Free energy of a mixed-spin Heisenberg cluster of six sites

Quantum spins a, d of size 1/2 and b, c, e, f of size 1 have H = ΣJ S·S′ = a·b + a·c + d·e + d·f + 3 (a·d + b·c + e·f). With ħ and Boltzmann's constant 1, bound F = −T ln Z at T = 3.

Bounds are rounded outwards (lower ones down, upper ones up), and the gaps between them come from the printed numbers.

There are 2² × 3⁴ = 324 states. With X = S(S + 1) = 3/4 and 2, the means mₙ of Hⁿ over them are m₁ = 0, m₂ = ΣJ²XX′/3 = (4×(3/4)×2 + 9×(3/4)² + 2×9×2²)/3 = 443/16 and, with two triangles, abc and def, m₃ = (2/3)ΣΠ(JX) − ΣJ³XX′/6 = (2/3)(2×9) − (3795/16)/6 = −881/32. Exact integer traces give the next ones as 1390127/768, −4379255/768, 1991726461/12288, −7926695259/8192.

Adding angular momenta, a·(b + c) ≥ −3/2, 3 a·d ≥ −9/4, 3 b·c ≥ −6, d·(e + f) ≥ −3/2 and 3 e·f ≥ −6, so H ≥ −69/4. Parallel spins give the ceiling 35/4.

Z/324 is the mean over the spectrum of φ(x) = exp(−(1/3)x), whose derivatives alternate in sign. A Gauss, Radau or Lobatto rule replaces the spectrum by a few weighted nodes with the same first K moments. It fixes none, one or both of those two ends as nodes, and the others are the roots of an orthogonal polynomial. By Hermite's remainder it overestimates Z if it has a node at −69/4, and otherwise underestimates it.
K = 2: Radau gives (443/5204) φ(−69/4) + 0.9149 φ(443/276) ≈ 26.746 + 0.536, so F ≥ −27.261.
   Radau gives 0.7344 φ(−443/140) + (443/1668) φ(35/4) ≈ 2.109 + 0.014, so F ≤ −19.600.
K = 3: Lobatto gives 0.0319627 φ(−69/4) + 0.7588 φ(−1.686) + 0.2092 φ(35/4) ≈ 10.0424 + 1.3311 + 0.0113, so F ≥ −24.640.
   Gauss, from the roots of 7088x² + 7048x − 196249, gives 0.45297 φ(−5.7825) + 0.5470 φ(4.788) ≈ 3.1129 + 0.1109, so F ≤ −20.853.
K = 4: Radau, from the roots of x² − 1.5106x − 23.667, gives 0.013404 φ(−69/4) + 0.54549 φ(−4.1679) + 0.4411 φ(5.678) ≈ 4.2114 + 2.1885 + 0.0665, so F ≥ −22.943.
   Radau, from the roots of 612144x² + 4022744x − 6145693, gives 0.25653 φ(−7.8504) + 0.6012 φ(1.279) + 0.1423 φ(35/4) ≈ 3.5124 + 0.3925 + 0.0077, so F ≤ −21.434.
K = 5: Lobatto, from the roots of x² + 4.1950x − 14.047, gives 0.005599 φ(−69/4) + 0.3389 φ(−6.392) + 0.5299 φ(2.197) + 0.1256 φ(35/4) ≈ 1.759 + 2.854 + 0.255 + 0.007, so F ≥ −22.095.
   Gauss, from the roots of x³ + 3.0903x² − 62.302x − 58.032, gives 0.15943 φ(−9.1853) + 0.5592 φ(−0.9028) + 0.2814 φ(6.998) ≈ 3.4063 + 0.7555 + 0.0273, so F ≤ −21.639.
K = 6: Radau, from the roots of x³ + 0.49993x² − 58.389x + 3.2745, gives 0.002621 φ(−69/4) + 0.22122 φ(−7.9223) + 0.53618 φ(0.056111) + 0.2400 φ(7.366) ≈ 0.8235 + 3.1024 + 0.5262 + 0.0206, so F ≥ −21.837.
   Radau, from the roots of x³ + 9.309272x² − 21.43355x − 120.4679, gives 0.0986029 φ(−10.2538) + 0.43721 φ(−2.9877) + 0.3621 φ(3.932) + 0.1021 φ(35/4) ≈ 3.0080 + 1.1836 + 0.0976 + 0.0055, so F ≤ −21.714.

Twenty traces took 0.05 s. Gaps are relative to −T ln 324 − F, which is 4.40 at the last row's midpoint, and K = 11 is skipped.
K | F ≥ | F ≤ | gap
6 | −21.837 | −21.714 | 2.8%
7 | −21.767 | −21.737 | 0.68%
8 | −21.7499 | −21.7435 | 0.15%
9 | −21.7463 | −21.7450 | 0.030%
10 | −21.74562 | −21.74538 | 0.0055%
12 | −21.7454558 | −21.7454499 | 0.00013%
13 | −21.74545252 | −21.74545165 | 2.0×10⁻⁵%
For the lower bound at K = 6, the bond-by-bond floor −73/4 gives −21.856, and the floor −14.26 from a certified diagonalization gives −21.788.

The susceptibility has χT = tr M²e^(−H/T)/Z, with M = ΣSᶻ. The same rules bound that trace, on the spectrum weighted by M², and it is divided by the opposite bound on Z. The mean of M² over all states is ΣX/3 = 19/6, that of M²H is (2/9)ΣJXX′ = 169/24, and higher powers of H give 24961/288, 49787/128, 23240201/4608, 152712569/6144. With K = 12:
T | F ≥ | F ≤ | χT ≥ | χT ≤
12 | −70.543 | −70.542 | 2.587 | 2.588
6 | −37.021 | −37.020 | 2.061 | 2.062
3 | −21.746 | −21.745 | 1.291 | 1.292
3/2 | −15.908 | −15.902 | 0.575 | 0.579
3/4 | −14.73 | −14.33 | 0.07 | 0.23